A sum of squares for the cluster model in a field on a graph of five sites and five bonds

Each site has a spin ½ with Pauli matrices X, Y, Z, and a string is a product of these. Enclose the lowest eigenvalue E₀ of
  (a) H = −4X₁Z₂Z₃ − Z₁X₂Z₄ − Z₁X₃Z₄ − Z₂Z₃X₄Z₅ − 4Z₄X₅ − 3Y₁ − 3Y₂ − 3Y₃ − 3Y₄ − 3Y₅
  (b) H = −2X₁Z₂Z₃ − Z₁X₂Z₄ − Z₁X₃Z₄ − Z₂Z₃X₄Z₅ − Z₄X₅ − 2Y₁ − 3Y₂ − 3Y₃ − 3Y₄ − 2Y₅

Bounds are rounded outwards (lower ones down, upper ones up). Unless stated otherwise, percentages come from the rounded numbers as printed.

(a) Giving each term its own lowest eigenvalue, E₀ ≥ −26. The aim is to write the energy as a constant plus squares A†A, whose means cannot be negative. H is unchanged by the site permutation (2 3). Average the ground state over the group that this generates, and write ≃ between operators that then have equal means. Then H ≃ −4X₁Z₂Z₃ − 2Z₁X₂Z₄ − Z₂Z₃X₄Z₅ − 4Z₄X₅ − 3Y₁ − 6Y₂ − 3Y₄ − 3Y₅. In A†A, two strings with real coefficients leave a cross term only if they commute, and a relative factor i reverses that. Take
  A₁ = 6 − Z₂Z₃X₄Z₅ − 4Z₄X₅ − 3Y₄ − 3Y₅
    A₁² = 71 − 12Z₂Z₃X₄Z₅ − 48Z₄X₅ − 36Y₄ − 36Y₅ + 8Z₂Z₃Y₄Y₅ + 18Y₄Y₅
  A₂ = 8 − 4X₁Z₂Z₃ − Z₁X₃Z₄ − 8Y₂ − iZ₁Z₂Z₄ + iZ₁Z₃Z₄ − Z₂Z₃Y₄Y₅
    A₂†A₂ = 148 − 64X₁Z₂Z₃ − 16Z₁X₃Z₄ − 128Y₂ − 16Z₂Z₃Y₄Y₅ + 8Y₁Z₂Y₃Z₄ + 8Y₁Z₃Z₄ − 8Y₁Z₂Z₄ + 8X₁Y₄Y₅ + 16Z₁Y₂X₃Z₄ − 2Y₃ − 2Z₁Z₂Y₃X₄Y₅ − 16Z₁X₂Z₄ − 2Z₂Z₃ − 2Z₁Z₃X₄Y₅ + 2Z₁Z₂X₄Y₅ ≃ 148 − 64X₁Z₂Z₃ − 32Z₁X₂Z₄ − 130Y₂ − 16Z₂Z₃Y₄Y₅ + 8Y₁Y₂Z₃Z₄ + 8X₁Y₄Y₅ + 16Z₁Y₂X₃Z₄ − 2Z₁Y₂Z₃X₄Y₅ − 2Z₂Z₃
  A₃ = 2X₁Z₂Z₃ + 4iY₁X₂Z₄ + 9Z₂Z₃ − 10Z₂Z₃Y₄Y₅
    A₃†A₃ = 201 + 36X₁ − 40X₁Y₄Y₅ − 72Y₁Y₂Z₃Z₄ − 180Y₄Y₅
  A₄ = 10Z₁X₃Z₄ − 2Y₂ + 9iX₁X₃Z₄ − iY₁X₃Z₄ − 2X₂X₃ − 4Y₁Z₂Y₃Z₄
    A₄†A₄ = 206 − 40Z₁Y₂X₃Z₄ − 180Y₁ − 20X₁ − 40Z₁X₂Z₄ − 80X₁Z₂Z₃ + 8Z₂Z₃ + 16Y₁Y₂Z₃Z₄
Let W = 10A₁² + 5A₂†A₂ + A₃†A₃ + 2A₄†A₄, and compare it with the energy term by term:
operator | coefficient in W | in 120H
X₁Z₂Z₃ | 5·(−64) + 2·(−80) = −480 | −480
Z₁X₂Z₄ | 5·(−32) + 2·(−40) = −240 | −240
Z₂Z₃X₄Z₅ | 10·(−12) = −120 | −120
Z₄X₅ | 10·(−48) = −480 | −480
Y₁ | 2·(−180) = −360 | −360
Y₂ | 5·(−130) = −650 | −720
Y₄ | 10·(−36) = −360 | −360
Y₅ | 10·(−36) = −360 | −360
Z₂Z₃Y₄Y₅ | 10·8 + 5·(−16) = 0 | 0
Y₄Y₅ | 10·18 − 180 = 0 | 0
Y₁Y₂Z₃Z₄ | 5·8 − 72 + 2·16 = 0 | 0
X₁Y₄Y₅ | 5·8 − 40 = 0 | 0
Z₁Y₂X₃Z₄ | 5·16 + 2·(−40) = 0 | 0
Z₁Y₂Z₃X₄Y₅ | 5·(−2) = −10 | 0
Z₂Z₃ | 5·(−2) + 2·8 = 6 | 0
X₁ | 36 + 2·(−20) = −4 | 0
1 | 10·71 + 5·148 + 201 + 2·206 = 2063 | 0
So 120H ≃ W − 2063 − 70Y₂ + 10Z₁Y₂Z₃X₄Y₅ − 6Z₂Z₃ + 4X₁. As ⟨W⟩ ≥ 0 and no string's mean exceeds 1 in size, E₀ ≥ (−2063 − 70 − 10 − 6 − 4)/120 = −2153/120 ≥ −17.9417.

For an upper bound, take these blocks side by side (unnormalized, with Z = 1 on ↑):
  6|↑↑↑⟩ + (2 + 5i)|↑↑↓⟩ + (2 + 5i)|↑↓↑⟩ − 6|↑↓↓⟩ + (3 + 5i)|↓↑↑⟩ − 5|↓↑↓⟩ − 5|↓↓↑⟩ + (−3 − 5i)|↓↓↓⟩ on sites 1, 2 and 3, with ⟨Y₁⟩ = ⟨Y₂⟩ = ⟨Y₃⟩ = 55/62, ⟨Z₁X₂⟩ = ⟨Z₁X₃⟩ = 0, ⟨Z₂Z₃⟩ = 4/31, ⟨X₁Z₂Z₃⟩ = 14/31
  5|↑↑⟩ + (3 + 4i)|↑↓⟩ + (3 + 4i)|↓↑⟩ − 5|↓↓⟩ on sites 4 and 5, with ⟨Y₄⟩ = ⟨Y₅⟩ = 4/5, ⟨Z₄⟩ = 0, ⟨X₄Z₅⟩ = ⟨Z₄X₅⟩ = 3/5
A term's mean is the product of its parts' means in the blocks. This gives ⟨H⟩ = −4·(14/31) − (4/31)·(3/5) − 4·(3/5) − 3·(55/62) − 3·(55/62) − 3·(55/62) − 3·(4/5) − 3·(4/5) = −5291/310 ≤ −17.0677.

Hence −17.9417 ≤ E₀ ≤ −17.0677, a gap of 5.1% of the trial energy's depth below the spectrum's mean (at 0). Numerically (uncertified) E₀ ≈ −17.2428, so the lower bound has 80% of the slack. Of the unrounded lower bound's slack in the ground state, in shares rounded to add up, the squares in turn hold 27%, 10%, 22%, 7%, and the leftover terms 34%.

(b) Term by term, E₀ ≥ −19. Average as before. Then H ≃ −2X₁Z₂Z₃ − 2Z₁X₂Z₄ − Z₂Z₃X₄Z₅ − Z₄X₅ − 2Y₁ − 6Y₂ − 3Y₄ − 2Y₅. Take
  A₁ = 6 − 2Z₁X₂Z₄ − Z₄X₅ − 6Y₄
    A₁² = 77 − 24Z₁X₂Z₄ − 12Z₄X₅ − 72Y₄ + 4Z₁X₂X₅
  A₂ = 6 − X₁Z₂Z₃ − Z₂Z₃X₄Z₅ − 6Y₃ − iZ₁Z₃Z₄
    A₂†A₂ = 75 − 12X₁Z₂Z₃ − 12Z₂Z₃X₄Z₅ − 72Y₃ + 2X₁X₄Z₅ + 2Y₁Z₂Z₄ + 2Z₁Z₂Y₄Z₅ − 12Z₁X₃Z₄ ≃ 75 − 12X₁Z₂Z₃ − 12Z₂Z₃X₄Z₅ − 72Y₂ + 2X₁X₄Z₅ + 2Y₁Z₂Z₄ + 2Z₁Z₂Y₄Z₅ − 12Z₁X₂Z₄
  A₃ = 10 − 10Y₅ − 3iZ₄Z₅ − Z₁X₃X₅ − X₁X₄Z₅
    A₃†A₃ = 211 − 200Y₅ − 20Z₁X₃X₅ − 20X₁X₄Z₅ − 60Z₄X₅ + 6Z₁X₃Z₄Y₅ + 6X₁Y₄ + 2Y₁X₃X₄Y₅ ≃ 211 − 200Y₅ − 20Z₁X₂X₅ − 20X₁X₄Z₅ − 60Z₄X₅ + 6Z₁X₂Z₄Y₅ + 6X₁Y₄ + 2Y₁X₂X₄Y₅
  A₄ = 12Z₁X₂Z₄ + 10iX₁X₂Z₄ + iX₂Z₃X₄Z₅ − 5Y₁Y₂Z₃Z₄
    A₄†A₄ = 270 − 240Y₁ − 24Z₁Z₃Y₄Z₅ − 120X₁Z₂Z₃ ≃ 270 − 240Y₁ − 24Z₁Z₂Y₄Z₅ − 120X₁Z₂Z₃
Let W = 5A₁² + 10A₂†A₂ + A₃†A₃ + A₄†A₄:
operator | in W | in 120H
X₁Z₂Z₃ | 10·(−12) − 120 = −240 | −240
Z₁X₂Z₄ | 5·(−24) + 10·(−12) = −240 | −240
Z₂Z₃X₄Z₅ | 10·(−12) = −120 | −120
Z₄X₅ | 5·(−12) − 60 = −120 | −120
Y₁ | −240 | −240
Y₂ | 10·(−72) = −720 | −720
Y₄ | 5·(−72) = −360 | −360
Y₅ | −200 | −240
Z₁X₂X₅ | 5·4 − 20 = 0 | 0
X₁X₄Z₅ | 10·2 − 20 = 0 | 0
Y₁Z₂Z₄ | 10·2 = 20 | 0
Z₁Z₂Y₄Z₅ | 10·2 − 24 = −4 | 0
Z₁X₂Z₄Y₅ | 6 | 0
X₁Y₄ | 6 | 0
Y₁X₂X₄Y₅ | 2 | 0
1 | 5·77 + 10·75 + 211 + 270 = 1616 | 0
So 120H ≃ W − 1616 − 40Y₅ − 20Y₁Z₂Z₄ + 4Z₁Z₂Y₄Z₅ − 6Z₁X₂Z₄Y₅ − 6X₁Y₄ − 2Y₁X₂X₄Y₅. Thus E₀ ≥ (−1616 − 40 − 20 − 4 − 6 − 6 − 2)/120 = −847/60 ≥ −14.1167.

For an upper bound, take these blocks side by side:
  4|↑↑↑⟩ + (1 + 4i)|↑↑↓⟩ + (1 + 4i)|↑↓↑⟩ − 4|↑↓↓⟩ + (1 + 4i)|↓↑↑⟩ − 4|↓↑↓⟩ − 4|↓↓↑⟩ + (−1 − 4i)|↓↓↓⟩ on sites 1, 2 and 3, with ⟨Y₁⟩ = ⟨Y₂⟩ = ⟨Y₃⟩ = 32/33, ⟨Z₁X₂⟩ = ⟨Z₁X₃⟩ = ⟨Z₂Z₃⟩ = 0, ⟨X₁Z₂Z₃⟩ = 8/33
  4|↑↑⟩ + (1 + 4i)|↑↓⟩ + (1 + 4i)|↓↑⟩ − 4|↓↓⟩ on sites 4 and 5, with ⟨Y₄⟩ = ⟨Y₅⟩ = 32/33, ⟨Z₄⟩ = 0, ⟨X₄Z₅⟩ = ⟨Z₄X₅⟩ = 8/33
This gives ⟨H⟩ = −2·(8/33) − 8/33 − 2·(32/33) − 3·(32/33) − 3·(32/33) − 3·(32/33) − 2·(32/33) = −40/3 ≤ −13.3333.

Hence −14.1167 ≤ E₀ ≤ −13.3333, a gap of 5.9% of the trial energy's depth below the spectrum's mean (at 0). Numerically E₀ ≈ −13.5197, so the lower bound has 76% of the slack. The squares hold 18%, 8%, 5%, 16%, and the leftover terms 53%.